A particle in a polyiamond of 44 triangles

·· ·· ▼A ▲B ▼C ▲D ·· ·· ·· ·· ··
·· ·· ▲E ▼F ▲G ▼H ▲I ·· ·· ·· ··
·· ▲J ▼K ▲L ▼M ▲N ▼O ▲P ▼Q ▲R ▼S
·· ▼T ▲U ▼V ▲W ▼X ▲Y ▼Z ▲a ▼b ··
▼c ▲d ▼e ▲f ▼g ▲h ▼i ▲j ▼k ·· ··
·· ▼l ·· ▼m ▲n ▼o ▲p ▼q ▲r ·· ··

These equilateral triangles of side 1 are joined along their common edges. Bound the lowest eigenvalue λ₁ of the continuum −∇² with hard walls. Then enclose the next levels.

Bounds are rounded outwards (lower ones down, upper ones up), and the tabulated levels μ are rounded down. Gaps and ratios come from the printed bounds.

The area is 11√3, so Faber–Krahn gives λ₁ ≥ 0.9535. Along the three lattice directions, chord lengths ℓ are at most (6, 5, 5) in M; (5, 5, 5) in L and V; (6, 5, 4) in N, X, Y, i and j. Each chord costs at least π²/ℓ², |∇ψ|² is 2/3 of the three squared derivatives' sum, and no triangle, listed or not, has a smaller Σ1/ℓ² than the first, so λ₁ ≥ (2π²/3)(1/36 + 1/25 + 1/25) ≥ 0.7091.

Crouzeix–Raviart functions are linear on each triangle and match only at edge midpoints. Their lowest level μ obeys μu = 16u − 4s, where s sums u over the other edges of an edge's two triangles. By Collatz–Wielandt, the largest s/u for any positive u on the 55 inner edges bounds μ from below:

edge | u | s | s/u ≤
AB | 11 | 13 + 26 = 39 | 3.546
BC | 13 | 11 + 26 + 10 = 47 | 3.616
BF | 26 | 11 + 13 + 27 + 44 = 95 | 3.654
CD | 10 | 13 + 22 = 35 | 3.500
DH | 22 | 10 + 43 + 29 = 82 | 3.728
EF | 27 | 26 + 31 + 44 = 101 | 3.741
EK | 31 | 27 + 29 + 57 = 113 | 3.646
FG | 44 | 26 + 27 + 43 + 65 = 161 | 3.660
GH | 43 | 22 + 44 + 65 + 29 = 160 | 3.721
GM | 65 | 44 + 43 + 75 + 81 = 243 | 3.739
HI | 29 | 22 + 43 + 42 = 107 | 3.690
IO | 42 | 29 + 72 + 55 = 156 | 3.715
JK | 29 | 31 + 18 + 57 = 106 | 3.656
JT | 18 | 29 + 37 = 66 | 3.667
KL | 57 | 31 + 29 + 75 + 77 = 212 | 3.720
LM | 75 | 65 + 57 + 77 + 81 = 280 | 3.734
LV | 77 | 57 + 75 + 68 + 88 = 288 | 3.741
MN | 81 | 65 + 75 + 72 + 91 = 303 | 3.741
NO | 72 | 42 + 81 + 91 + 55 = 269 | 3.737
NX | 91 | 81 + 72 + 96 + 91 = 340 | 3.737
OP | 55 | 42 + 72 + 34 + 57 = 205 | 3.728
PQ | 34 | 55 + 57 + 15 = 127 | 3.736
PZ | 57 | 55 + 34 + 74 + 50 = 213 | 3.737
QR | 15 | 34 + 8 + 13 = 55 | 3.667
RS | 8 | 15 + 13 = 28 | 3.500
Rb | 13 | 15 + 8 + 25 = 48 | 3.693
TU | 37 | 18 + 68 + 51 = 137 | 3.703
UV | 68 | 77 + 37 + 51 + 88 = 253 | 3.721
Ue | 51 | 37 + 68 + 34 + 50 = 189 | 3.706
VW | 88 | 77 + 68 + 96 + 87 = 328 | 3.728
WX | 96 | 91 + 88 + 87 + 91 = 357 | 3.719
Wg | 87 | 88 + 96 + 66 + 74 = 324 | 3.725
XY | 91 | 91 + 96 + 74 + 79 = 340 | 3.737
YZ | 74 | 57 + 91 + 79 + 50 = 277 | 3.744
Yi | 79 | 91 + 74 + 71 + 58 = 294 | 3.722
Za | 50 | 57 + 74 + 25 + 29 = 185 | 3.700
ab | 25 | 13 + 50 + 29 = 92 | 3.680
ak | 29 | 50 + 25 + 33 = 108 | 3.725
cd | 13 | 34 + 13 = 47 | 3.616
de | 34 | 51 + 13 + 13 + 50 = 127 | 3.736
dl | 13 | 13 + 34 = 47 | 3.616
ef | 50 | 51 + 34 + 66 + 36 = 187 | 3.740
fg | 66 | 87 + 50 + 36 + 74 = 247 | 3.743
fm | 36 | 50 + 66 + 17 = 133 | 3.695
gh | 74 | 87 + 66 + 71 + 53 = 277 | 3.744
hi | 71 | 79 + 74 + 53 + 58 = 264 | 3.719
ho | 53 | 74 + 71 + 26 + 27 = 198 | 3.736
ij | 58 | 79 + 71 + 33 + 34 = 217 | 3.742
jk | 33 | 29 + 58 + 34 = 121 | 3.667
jq | 34 | 58 + 33 + 21 + 15 = 127 | 3.736
mn | 17 | 36 + 26 = 62 | 3.648
no | 26 | 53 + 17 + 27 = 97 | 3.731
op | 27 | 53 + 26 + 21 = 100 | 3.704
pq | 21 | 34 + 27 + 15 = 76 | 3.620
qr | 15 | 34 + 21 = 55 | 3.667

So μ ≥ 16 − 4×277/74 = 38/37, from YZ and gh. Liu's bound 1/λ₁ ≤ 1/μ + (0.1893h)² allows for what such functions miss on triangles of side h. With h = 1 it gives λ₁ ≥ 0.9905. From above, take a continuous piecewise linear ψ with these values on the lattice with h = 1/2, where dots lie on the wall:

         ·   ·   ·   ·   ·
           ·   1   2   2   ·
             ·   4   5   4   ·
           ·   5   9   9   6   ·
         ·   6  11  13  12   8   ·   ·   ·   ·   ·
       ·   6  12  16  17  15  10   6   3   1   ·
     ·   4  10  16  19  19  16  12   7   3   ·
       ·   6  13  18  20  19  15  10   5   ·
 ·   ·   ·   8  14  18  19  16  12   6   ·
   ·   1   3   8  13  15  15  12   6   ·
     ·   1   ·   6  10  11  10   6   ·
       ·   ·   ·   4   5   5   4   2   ·
         ·       ·   ·   ·   ·   ·   ·   ·

With Σψ² = 7845 and Σψψ′ = 21767 over neighbouring pairs, λ₁ ≤ 32(23535 − 21767)/(23535 + 21767) ≤ 1.249. On finer meshes, the same two methods give:

h | edges | μ | lower | upper | gap/upper | time
1/2 | 242 | 1.156 | 1.144 | 1.242 | 7.9% | 10 ms
1/4 | 1012 | 1.178 | 1.174 | 1.208 | 2.8% | 20 ms
1/8 | 4136 | 1.186 | 1.185 | 1.198 | 1.1% | 60 ms
1/16 | 16720 | 1.1891 | 1.1889 | 1.1935 | 0.39% | 1.3 s (also bounding λ₂ to λ₉)

The finest mesh also proves λ₂ ≥ ρ = 2.64. For a normalized trial state u of energy Λ < ρ and a field σ with div σ = −Λu, let η² = ∫|σ − ∇u|². Lehmann–Goerisch gives 1/λ₁ ≤ 1/Λ + ρη²/(Λ²(ρ − Λ)).

degree | triangles | η² | lower | upper Λ | gap/upper | time
2 | 176 | 0.0078 | 1.182 | 1.197 | 1.3% | 10 ms
4 | 176 | 0.0019 | 1.1889 | 1.1924 | 0.29% | 20 ms
2 | 276, graded | 0.0011 | 1.1901 | 1.1922 | 0.18% | 20 ms
4 | 376, graded | 9.0×10⁻⁶ | 1.191169 | 1.191186 | 0.0014% | 40 ms

With λ₆ ≥ 5.86 and five trial states of degree 4, the matrix form of the same bound gives:

level | Liu, h = 1/16 | lower | upper | upper over λ₁'s
2 | 2.641 | 2.64422 | 2.64425 | 2.22
3 | 3.201 | 3.21167 | 3.21186 | 2.70
4 | 4.457 | 4.46480 | 4.46492 | 3.75
5 | 5.492 | 5.50132 | 5.50166 | 4.62